Two equal rooms joined by two doors

The hard box 0 < x < 30, 0 < y < 12 has a thin hard wall at x = 15, open for 0 < y < 2 and 8 < y < 10. Bound the lowest levels of the continuum −∇².

Bounds, including those on the lowest level's shift, are rounded outwards (lower ones down, upper ones up). Gaps and the shift come from the printed numbers.

Without the wall, the first levels are 29π²/3600 = 0.07951 and 41π²/3600 = 0.11240383. With the doors shut, the first is 41π²/3600 = 0.11240383. At energy E, the mode sin qy with q = mπ/12 has κ = √(q² − E), and with unit value at the wall and zero at both ends, its slope drops there by D = 2κ coth 15κ.

Weinstein's method lowers the levels by relaxing ψ = 0 on the wall to the single condition ∫gψ dy = 0. Take g = 2 on (2, 2.25), 4 on (2.25, 7.75), 12 on (7.75, 8), 8 on (10, 10.25) and 1 on (10.25, 12), so that G = ∫g sin qy dy = [2 cos(2q) + 2 cos(9q/4) + 8 cos(31q/4) − 12 cos(8q) + 8 cos(10q) − 7 cos(41q/4) − cos(12q)]/q. At E = 0.111:

m | κ | D | G | G²/D ≤
1 | 0.206061i | −8.125 | 23.707 | −69.17
2 | 0.40393 | 0.8079 | 3.121 | 12.06
3 | 0.7112 | 1.422 | −2.773 | 5.41
4 | 0.9928 | 1.986 | −1.598 | 1.29
5 | 1.266 | 2.532 | −0.302 | 0.04
6 | 1.535 | 3.070 | −6.996 | 15.95
7 | 1.802 | 3.604 | 1.952 | 1.06
8 | 2.0677 | 4.135 | −0.413 | 0.05
9 | 2.3325 | 4.665 | −3.024 | 1.97
10 | 2.5967 | 5.193 | 5.273 | 5.36

The later terms add at most 11.59, for a total of at most −14.39. A negative total means that the constraint removes the one level below E, so λ₁ ≥ 0.111. From above, let ψ solve −∇²ψ = Eψ in each room. Across the doors it is piecewise linear, with 0 at the ends and 2 at 1, 2 at 1.5, 6 at 8.5, 6 at 9 and 5 at 9.5. Its transform is F = [2 sin(q) + 4 sin(3q/2) − 4 sin(2q) − 12 sin(8q) + 12 sin(17q/2) + 2 sin(9q) + 8 sin(19q/2) − 10 sin(10q)]/q². At E = 0.112:

m | κ | D | F | F²D ≤
1 | 0.2084732i | −28.764 | 6.7204 | −1299
2 | 0.4027 | 0.8054 | −6.936 | 39
3 | 0.7105 | 1.421 | 7.307 | 76
4 | 0.9923 | 1.985 | 2.312 | 11
5 | 1.2655 | 2.531 | −3.114 | 25
6 | 1.5347 | 3.069 | 8.499 | 222
7 | 1.802 | 3.604 | −2.295 | 19
8 | 2.0675 | 4.135 | 0.790 | 3
9 | 2.3323 | 4.665 | 4.201 | 83
10 | 2.5965 | 5.193 | −3.588 | 67

The later terms add at most 123, for a total of at most −631. This has the sign of ∫|∇ψ|² − Eψ², so λ₁ ≤ 0.112. With several functions of each kind the sums become matrices, whose negative eigenvalues count the levels. The first row below starts afresh, with a constant g on each piece of wall and a single hat function in each door, and later rows subdivide these, most finely near the wall's tips. Levels that the first row already fixes to within 0.05% are left out.

functions g, ψ | λ₁ | λ₃ | λ₅ | λ₁'s gap/shift | time
2, 2 | 0.1107 to 0.1118 | 0.2349 to 0.2413 | 0.299 to 0.317 | 121% | 0.1 s
10, 8 | 0.11143 to 0.11156 | 0.2398 to 0.2404 | 0.3155 to 0.3161 | 14% | 0.2 s
19, 15 | 0.111480 to 0.111511 | 0.2400 to 0.2402 | 0.3158 to 0.3160 | 3.4% | 0.3 s
38, 32 | 0.1114937 to 0.1114967 | 0.2401 to 0.2402 | 0.3158 to 0.3159 | 0.33% | 0.7 s

The shift of λ₁ from the shut room is 0.0009071 to 0.0009102, and the table divides by the first. This shift is also the splitting from the lowest odd state, since that ignores the doors.